A donor in a parabolic wire and a transverse magnetic field

The confinement has ω_x = 0.25 and ω_z = 0.25, and B = 0.5 lies along z. In effective atomic units and without spin, H = ½(p + A)² + 0.03125x² + 0.03125z² − 1/r, with A = (0, ½x, 0). Enclose E, the second level with odd parity under (x, y) → (−x, −y) and even parity under z → −z, in the 3D continuum.

Bounds, including intermediate ones, are rounded outwards (lower ones down, upper ones up), and each ε up to which W ≥ 0 is proved is rounded down. Gaps and percentages come from the printed numbers.

Expanded, H = H₀ − 1/r with H₀ = ½p² + (5/32)x² + 0.03125z² + ½x p_y. Its normal modes have Ω⁴ − 0.3125Ω² = 0, or Ω = 0 and 0.5590; Ω = 0.25 along z. So its spectrum in the sector starts at E₀ ≈ 0.4045.

Giving 0.095p² to the attraction puts its level n = 2 at −0.125/0.19. Then H₀ − 0.095p² has Ω⁴ − 0.253125Ω² = 0, or Ω = 0 and 0.5031; Ω = 0.225 along z, so it's at least 0.3640. Together, E ≥ −0.2939.

To prove E ≥ ε, show that H − ε has at most one negative eigenvalue. For a share t of the kinetic energy, write H − ε = [t(p² + λ²)/2 − 1/r] + W. The bracket is diagonal in the Sturmians, which are Coulomb functions with the common exponent λ and ⟨1/r⟩ = 1. Its entries are tλn − 1, with n = radial nodes + ℓ + 1, so only the first few are negative. If W ≥ 0, then W ≥ WP(PWP)⁻¹PW for any projector P (Aronszajn), and with P on a few Sturmians that leaves a finite matrix. For one function φ, with w = ⟨s, Wφ⟩ on each Sturmian s, the determinant changes sign, so that one negative eigenvalue is lifted, if ⟨φ, Wφ⟩ + Σw²/(tλn − 1) < 0. Sturmians left out of a table have w = 0.

Take t = 0.2, λ = 1.8 and ε = 0.03. Then H₀ − 0.1p² has Ω⁴ − 0.25Ω² = 0, or Ω = 0 and 0.5; Ω = 0.2236 along z, so it's at least 0.36180. That is at least ε + tλ²/2 = 0.354, so W ≥ 0. For the single Sturmian φ with nℓ, m = 2p, 1,
  Wφ = [2.88/r − 1.65 + (5/32)x² + 0.03125z² + ½x p_y]φ.
The table has each operator's element between s and φ at λ = 1. By scaling, w is their sum with the weights −1.65/1.8 ≈ −0.91667, 0.15625/1.8³ ≈ 0.026792, 0.03125/1.8³ ≈ 0.0053584 and 0.5/1.8 ≈ 0.27778, plus 2.88 for s = φ.
s (nℓ, m) | overlap | x² | z² | x p_y | w | tλn − 1 | w²/(tλn − 1)
2p, 1 | 2 | 6 | 3 | 1 | 1.501 | −0.28 | −8.046
2p, −1 | 0 | −3 | 0 | 0 | −0.08038 | −0.28 | −0.02307
3p, 1 | −1 | −9 | −9/2 | −1/2 | 0.5125 | 0.08 | 3.283
3p, −1 | 0 | 9/2 | 0 | −1/2 | −0.01833 | 0.08 | 0.0042
4p, 1 | 0 | 9√10/5 | 9√10/10 | 0 | 0.1678 | 0.44 | 0.06399
4p, −1 | 0 | −9√10/10 | 0 | √10/10 | 0.01159 | 0.44 | 3.1e-4
4f, 3 | 0 | 6 | 0 | 3/2 | 0.5774 | 0.44 | 0.7577
4f, 1 | 0 | −4√15/5 | 8√15/5 | 0 | −0.04981 | 0.44 | 0.0056
4f, −1 | 0 | 2√15/5 | 0 | −√15/10 | −0.06608 | 0.44 | 0.0099
5p, 1 | 0 | −3√5/5 | −3√5/10 | 0 | −0.03954 | 0.8 | 0.0020
5p, −1 | 0 | 3√5/10 | 0 | 0 | 0.01797 | 0.8 | 4.0e-4
5f, 3 | 0 | −3√2/2 | 0 | 0 | −0.05683 | 0.8 | 0.0040
5f, 1 | 0 | √30/5 | −2√30/5 | 0 | 0.01761 | 0.8 | 3.9e-4
5f, −1 | 0 | −√30/10 | 0 | 0 | −0.01467 | 0.8 | 2.7e-4
The last column and ⟨φ, Wφ⟩ = 1.501 add up to −2.4 < 0. That lifts one of the two negative eigenvalues, so E ≥ 0.03.

Now P takes all Sturmians with n ≤ N. The upper bound is Rayleigh–Ritz's in the same shells, with its own λ, and both are checked in interval arithmetic.
N | functions | λ | t | lower | upper | gap/binding | seconds, given λ
2 | 2 | 1.8 | 0.2 | 0.03 | 0.78 | 4.1 | 0.01
3 | 4 | 1.6 | 0.2 | 0.10 | 0.74 | 3.5 | 0.01
4 | 10 | 1.6 | 0.145 | 0.188 | 0.40 | 1.2 | 0.02
6 | 28 | 1.2 | 0.2 | 0.210 | 0.281 | 0.39 | 0.02
8 | 60 | 1.2 | 0.2 | 0.2178 | 0.241 | 0.13 | 0.03
11 | 140 | 1.2 | 0.198 | 0.2194 | 0.2256 | 0.034 | 0.1
15 | 336 | 1.2 | 0.1976 | 0.21995 | 0.22093 | 0.0053 | 1
17 | 480 | 1.2 | 0.1976 | 0.22007 | 0.22053 | 0.0025 | 3
With E₀ ≈ 0.404508, the binding energy obeys 0.18397 ≤ E₀ − E ≤ 0.18444, and relative gaps use its lower end. The earlier lower bounds fall short of the best upper one by 280% (shared kinetic energy) and 104% (one-function projection).

Keeping only the lowest angular momenta, at N = 11 and the same λ, with t searched afresh:
max ℓ | its weight in ψ at N = 17 (uncertified) | lower | upper
1 | 0.4256 | none found | 0.666
3 | 0.5133 | 0.204 | 0.284
5 | 0.0431 | 0.2181 | 0.245
7 | 0.0128 | 0.2191 | 0.232

At N = 11 and λ = 1.2, a small t leaves more Sturmians with tλn < 1, and a large t makes W ≥ 0 fail sooner:
t | 1/(tλ) | W ≥ 0 is proved up to ε = | lower
0.02 | 41.7 | 0.3860 | none found
0.05 | 16.7 | 0.3582 | none found
0.1 | 8.33 | 0.3117 | 0.09
0.19 | 4.39 | 0.2272 | 0.2115
0.198 | 4.21 | 0.2196 | 0.2194

The best Ritz function's moments (uncertified) are ⟨1/r⟩ ≈ 0.254, ⟨x²⟩ ≈ 2.18, ⟨y²⟩ ≈ 17.7, ⟨z²⟩ ≈ 1.81 and ⟨L_z⟩ ≈ −0.705.

Other levels, bounded the same way:
sector | level | lower | upper | level − E ≥ | ≤
even m, even in z | 1 | −0.40174 | −0.40173 | −0.62227 | −0.62180
even m, odd in z | 1 | 0.24374 | 0.24377 | 0.02321 | 0.02370
odd m, odd in z | 1 | 0.37920 | 0.37944 | 0.15867 | 0.15937
odd m, even in z | 1 | 0.02489 | 0.02496 | −0.19564 | −0.19511

Varying B:
B | E₀ | binding at least | at most
0.175 | 0.2776 | 0.1031 | 0.1073
0.35 | 0.3401 | 0.1450 | 0.1477
0.5 | 0.4045 | 0.18397 | 0.18444
0.7 | 0.4967 | 0.2309 | 0.2329